Free energy of the Ising antiferromagnet on the Cairo pentagonal lattice with two types of bond

The infinite Cairo pentagonal lattice has sites A to F in each cell (x,y). With a bare letter meaning cell 0, the bonds of type 1 are the translates of A–B, A–C, A–E(0,−1), B–C(1,0), B–D, B–F(0,−1), C–E, D–E and E–F(−1,0); those of type 2 are the translates of D–F. Each site has a spin + or −, and δᵢⱼ is 1 for equal spins and 0 otherwise. The Boltzmann weight has a factor (3/5)^δᵢⱼ for each bond of type 1 and (1/3)^δᵢⱼ for each bond of type 2. Up to a shift of the energy's zero, that is H = −ΣJσᵢσⱼ with βJ₁ = −0.255 and βJ₂ = −0.549. Z sums these weights on a box of N sites with free boundaries. Bound p = lim (ln Z)/N, which is −βf per site.

Bounds are rounded outwards (lower ones down, upper ones up). Gaps and percentages come from the printed numbers.

The best product state found is uniform. By Gibbs–Bogoliubov, p is at least any state's entropy plus its mean log weight, here ln 2 + (3/4) ln(3/5) + (1/12) ln(1/3), so p ≥ 0.2184.

Order the sites by y, then x, then letter, and write the weight as a product of one factor W per site, which depends on that site and on a few earlier ones, its shield. Summing over the last site turns its W into a number R(shield), and so on backwards, so each site multiplies Z by between min R and max R. Moving a positive factor from some sites in one W to their translates in another leaves p unchanged, and can make R more even. Each site is numbered 0, and its shield 1, 2, … is the first k of its list, but always includes those before the semicolon, with which it interacts.
A: E(0,−1); F(0,−1), B(−1,0), F(−1,0), E(1,−1), F(1,−1), E(2,−1), E(−1,0), F(2,−1), F(−2,0)
B: A, F(0,−1); F(−1,0), E(1,−1), F(1,−1), B(−1,0), E(2,−1), F(2,−1), E(−1,0), E(3,−1)
C: A, B(−1,0); F(−1,0), B, E(−1,0), F(1,−1), E(1,−1), F(−2,0), E(2,−1), F(2,−1)
D: B; F(−1,0), C, F(1,−1), E(1,−1), E(−1,0), E(2,−1), F(2,−1), F(−2,0), E(−2,0)
E: D, C, F(−1,0); E(−1,0), B, F(1,−1), F(−2,0), E(1,−1), E(−2,0), E(2,−1)
F: D; E, B, F(1,−1), E(1,−1), F(−1,0), E(2,−1), E(−1,0), F(2,−1), F(−2,0)
Shield states are listed up to reversing all spins.

With nothing moved, only the sites that interact with site 0 matter.
A: W = (3/5)^δ₀₁, and R = 3/5 + 1 = 8/5 always.
B: W = (3/5)^(δ₀₁ + δ₀₂), so R(++) = 9/25 + 1 = 34/25, R(+−) = 2×3/5 = 6/5.
C: W = (3/5)^(δ₀₁ + δ₀₂), so R(++) = 9/25 + 1 = 34/25, R(+−) = 2×3/5 = 6/5.
D: W = (3/5)^δ₀₁, and R = 3/5 + 1 = 8/5 always.
E: W = (3/5)^(δ₀₁ + δ₀₂ + δ₀₃), so R(+++) = 27/125 + 1 = 152/125, R(++−) = R(+−+) = R(+−−) = 9/25 + 3/5 = 24/25.
F: W = (1/3)^δ₀₁, and R = 1/3 + 1 = 4/3 always.
Hence 8/5 × 6/5 × 6/5 × 8/5 × 24/25 × 4/3 ≤ e^(6p) ≤ 8/5 × 34/25 × 34/25 × 8/5 × 152/125 × 4/3, and 0.258 ≤ p ≤ 0.340.

At k = 2, move factors from 1,2 of A to 2,0 of F and 1,2 of B to 0,2 of A.
A: W = (3/5)^δ₀₁ · (23/22)^δ₁₂ · (8/7)^δ₀₂, so R(++) = 276/385 + 23/22 = 1357/770, R(+−) = 3/5 + 8/7 = 61/35.
B: W = (3/5)^(δ₀₁ + δ₀₂) · (7/8)^δ₁₂, so R(++) = 63/200 + 7/8 = 119/100, R(+−) = 2×3/5 = 6/5.
C: W = (3/5)^(δ₀₁ + δ₀₂), so R(++) = 9/25 + 1 = 34/25, R(+−) = 2×3/5 = 6/5.
D: W = (3/5)^δ₀₁, and R = 3/5 + 1 = 8/5 always.
E: W = (3/5)^(δ₀₁ + δ₀₂ + δ₀₃), so R(+++) = 27/125 + 1 = 152/125, R(++−) = R(+−+) = R(+−−) = 9/25 + 3/5 = 24/25.
F: W = (1/3)^δ₀₁ · (22/23)^δ₀₂, so R(++) = 22/69 + 1 = 91/69, R(+−) = 1/3 + 22/23 = 89/69.
Hence 61/35 × 119/100 × 6/5 × 8/5 × 24/25 × 89/69 ≤ e^(6p) ≤ 1357/770 × 6/5 × 34/25 × 8/5 × 152/125 × 91/69, and 0.265 ≤ p ≤ 0.334.

At k = 3, move factors from 1,2 of A to 2,0 of F; 1,2 of B to 0,2 of A; 1,2 of C to 0,3 of A; 2,3 of C to 3,0 of F; 1,2 of D to 0,3 of B; 2,3 of E to 0,3 of C; 1,2 of E to 0,3 of D; 1,3 of E to 0,2 of D; 1,3 of F to 0,1 of D and 1,2 of F to 1,0 of E.
A: W = (3/5)^δ₀₁ · (27/26)^δ₁₂ · (35/31)^δ₀₂ · (17/15)^δ₀₃, so R(+++) = 0.7973 + 1.0385 ≈ 1.836, R(++−) = 0.703 + 1.177 = 1.880, R(+−+) = 0.680 + 1.129 = 1.809, R(+−−) = 0.600 + 1.280 = 1.880.
B: W = (3/5)^(δ₀₁ + δ₀₂) · (31/35)^δ₁₂ · (44/45)^δ₀₃, so R(+++) = 0.31177 + 0.88571 ≈ 1.197, R(++−) = 0.319 + 0.866 = 1.185, R(+−+) = R(+−−) = 0.587 + 0.600 = 1.187.
C: W = (3/5)^(δ₀₁ + δ₀₂) · (15/17)^δ₁₂ · (36/35)^δ₂₃ · (9/8)^δ₀₃, so R(+++) = 0.3676 + 0.9076 ≈ 1.275, R(++−) = 0.3176 + 0.9926 ≈ 1.310, R(+−+) = 0.675 + 0.600 = 1.275, R(+−−) = 0.617 + 0.694 = 1.311.
D: W = (3/5)^δ₀₁ · (45/44)^δ₁₂ · (28/25)^(δ₀₂ + δ₀₃) · (69/68)^δ₀₁, so R(+++) = 0.781 + 1.023 = 1.804, R(++−) = 0.6974 + 1.1455 ≈ 1.843, R(+−+) = 0.682 + 1.120 = 1.802, R(+−−) = 0.609 + 1.254 = 1.863.
E: W = (3/5)^(δ₀₁ + δ₀₂ + δ₀₃) · (8/9)^δ₂₃ · (25/28)^(δ₁₂ + δ₁₃) · (53/52)^δ₀₁, so R(+++) = 0.1560 + 0.7086 = 0.8646, R(++−) = R(+−+) = 0.3276 + 0.5357 = 0.8633, R(+−−) = 0.5436 + 0.3200 = 0.8636.
F: W = (1/3)^δ₀₁ · (26/27)^δ₀₂ · (35/36)^δ₀₃ · (68/69)^δ₁₃ · (52/53)^δ₁₂, so R(+++) = 0.302 + 0.967 = 1.269, R(++−) = 0.315 + 0.954 = 1.269, R(+−+) = 0.319 + 0.949 = 1.268, R(+−−) = 0.3333 + 0.9362 ≈ 1.270.
Hence, rounding outwards, 1.809 × 1.184 × 1.275 × 1.801 × 0.8633 × 1.268 ≤ e^(6p) ≤ 1.881 × 1.198 × 1.312 × 1.864 × 0.8647 × 1.270, and 0.280 ≤ p ≤ 0.301.

Next, arbitrary moved factors are optimized for each side separately, the lower one by a local search. The upper bound is then the Markov entropy decomposition, which replaces the entropy per site by that of a site given its shield. Gaps are relative to Δ = p − 0.2185, the gain over uniformly random states, which is 0.0714 at the midpoint of the best bounds.
k | shield states | p ≥ | p ≤ | gap/Δ | time
1 | 11 | 0.258 | 0.340 | 115% | 0.07 s
2 | 14 | 0.269 | 0.316 | 66% | 0.09 s
3 | 24 | 0.283 | 0.296 | 18% | 0.1 s
4 | 48 | 0.2882 | 0.2916 | 4.8% | 0.1 s
6 | 192 | 0.28984 | 0.28999 | 0.21% | 0.2 s
8 | 768 | 0.289892 | 0.289937 | 0.063% | 1 s
10 | 3,072 | 0.2899132 | 0.2899160 | 0.0039% | 19 s

The Bethe approximation, 0.29085, lies 1.3% of Δ above the best upper bound. At k = 6, the upper bound is 0.340 with nothing moved, no better with one-site factors, 0.29000 with pairs, no better with triples and 0.28999 with four-site factors, as with all factors.

The local distribution that attains the k = 10 upper bound has, uncertified, ⟨δᵢⱼ⟩ = 0.380 on type 1 and ⟨δᵢⱼ⟩ = 0.253 on type 2, against 0.500 and 0.500 in the product state. With the weight (1/3)^(δᵢⱼ) changed to w^(δᵢⱼ), the bounds on p are these.
w | product state ≥ | k = 6 ≥ | k = 6 ≤
1/8 | 0.152 | 0.26117 | 0.26133
1/5 | 0.176 | 0.27207 | 0.27222
1/4 | 0.194 | 0.27896 | 0.27911
1/3 | 0.218 | 0.28984 | 0.28999
2/5 | 0.233 | 0.29806 | 0.29821
1/2 | 0.252 | 0.30968 | 0.30982
2/3 | 0.276 | 0.32741 | 0.32755